A Peierls distortion of the Hubbard model with exchange on the chain at n = 1

Spin-½ electrons move on an infinite one-dimensional lattice with sites A and B in each cell. Each cell's bonds, with the far end's cell offset in brackets, are A–B, B–A(1). Each site has two bonds.

  H = Σ_bonds [−t T_ij + J S_i·S_j] + Σ_sites (U/2) q_i²,

with T_ij = Σ_σ (c†_iσ c_jσ + h.c.), q_i = n_i − 1 and S_i the spin at i. Here t = 1, J = 1 and U = 5. There is n = 1 electron per site, and e is the ground-state energy per site. A static distortion multiplies t by 1 + u on A–B, and by 1 − u on B–A(1), at an elastic cost Ku² per site, with |u| ≤ 1. For which K does the minimum of Φ = e(u) + Ku² provably lie at u ≠ 0, and where?

Bounds on e, Φ and |u| are rounded outwards (lower ones down, upper ones up), and the limits on K down. Gaps come from the printed numbers.

Lower bounds come from Anderson's argument. In a symmetry-averaged state equivalent terms have equal means, so one cell of H has the same mean as any cluster operator h with the same total coefficient for each type of term. That mean is at least the lowest level of h over all particle numbers. All sites are equivalent. At u ≠ 0 only the symmetries that keep the distortion count, so some types split. The coefficients are optimized on the sites A0 B0 A1 B1, and then on A0 B0 A1 B1 A2 B2 A3 B3, there with T_ij and S_i·S_j allowed on further pairs, in 6 s a point. Sites are named by position, so B1 is site B of cell 1. Upper bounds are from matrix-product states of bond dimension up to 56. The gap between the two is given relative to the energy 0.8516 that the undistorted trial state gains over uncorrelated sites, filled at random so as to minimize just the on-site terms. These have energy 0.

At u = 0, with sites numbered from 1 as listed, the coefficients on four sites round to
  h = −(T_12 + T_34)/2 − T_23 + (S_1·S_2 + S_3·S_4)/2 + S_2·S_3 + 0.12(q_1² + q_4²)/2 + 4.88(q_2² + q_3²)/2.
With 0, 1, 2, … electrons the lowest levels are about 5.00, 1.49, −1.43, −1.65, −1.942, −1.65, −1.43, 1.49, 5.00. The proved minimum gives e ≥ −1.9421/2 ≥ −0.9711.

At u = 0.5, the coefficients on four sites round to
  h = −1.5(T_12 + T_34)/2 − 0.5 T_23 + (S_1·S_2 + S_3·S_4)/2 + S_2·S_3 + 0.38(q_1² + q_4²)/2 + 4.62(q_2² + q_3²)/2.
The levels are about 5.00, 1.99, −0.93, −1.47, −2.197, −1.47, −0.93, 1.99, 5.00. The proved minimum gives e ≥ −2.1974/2 = −1.0987.

The table's other lower bounds, including all those on 8 sites, come from separate certificates that are not shown. Unless stated otherwise, what follows uses the better lower bound in each row.
u | lower bound, 4 sites | lower bound, 8 sites | upper bound | gap
0 | −0.9711 | −0.8733 | −0.8516 | 2.5%
0.1 | −0.9765 | −0.8834 | – | –
0.2 | −0.9926 | −0.9110 | −0.9042 | 0.80%
0.3 | −1.0189 | −0.9511 | −0.9476 | 0.41%
0.4 | −1.0545 | −1.0004 | −0.9985 | 0.22%
0.5 | −1.0987 | −1.0567 | −1.0557 | 0.12%
0.6 | −1.1508 | −1.1189 | −1.1183 | 0.070%
0.8 | −1.2753 | −1.2573 | −1.2570 | 0.035%
1 | −1.4233 | −1.4112 | – | –

The lattice distorts if some trial state has Φ below the lower bound at u = 0:
  u = 0.2: (−0.8733 + 0.9042)/0.2² proves it for K < 0.772
  u = 0.3: (−0.8733 + 0.9476)/0.3² proves it for K < 0.825
  u = 0.4: (−0.8733 + 0.9985)/0.4² proves it for K < 0.782
  u = 0.5: (−0.8733 + 1.0557)/0.5² proves it for K < 0.729
  u = 0.6: (−0.8733 + 1.1183)/0.6² proves it for K < 0.680
  u = 0.8: (−0.8733 + 1.2570)/0.8² proves it for K < 0.599
So u ≠ 0 for every K < 0.825. The bound from four sites would reach K < 0.446. If the trial energy at u = 0 were exact, the limit would be 1.315.

A symmetry reverses u, and e is concave in u since H is linear in it. So between grid points e lies above the chords of the lower bounds. At K = 0.66 the best trial state has Φ ≤ −0.9985 + 0.66 × 0.4² ≤ −0.8929.
range of u | slope of the chord | Φ is at least | verdict
0 to 0.1 | −0.101 | −0.8772 | excluded
0.1 to 0.2 | −0.276 | −0.8846 | excluded
0.2 to 0.3 | −0.401 | −0.8917 | excluded
0.3 to 0.4 | −0.493 | −0.8953 | possible
0.4 to 0.5 | −0.563 | −0.8953 | possible
0.5 to 0.6 | −0.622 | −0.8917 | excluded
0.6 to 0.8 | −0.692 | −0.8813 | excluded
0.8 to 1 | −0.7695 | −0.8349 | excluded
Solving for the crossings, and rounding outwards, leaves 0.31 ≤ |u| ≤ 0.49.

At K = 0.45, u = 0.8 gives Φ ≤ −0.9690, which leaves 0.72 ≤ |u| ≤ 0.92. At K = 1, u = 0.2 gives Φ ≤ −0.8642, which leaves |u| ≤ 0.29. At K = 4, u = 0 gives Φ ≤ −0.8516, which leaves |u| ≤ 0.09.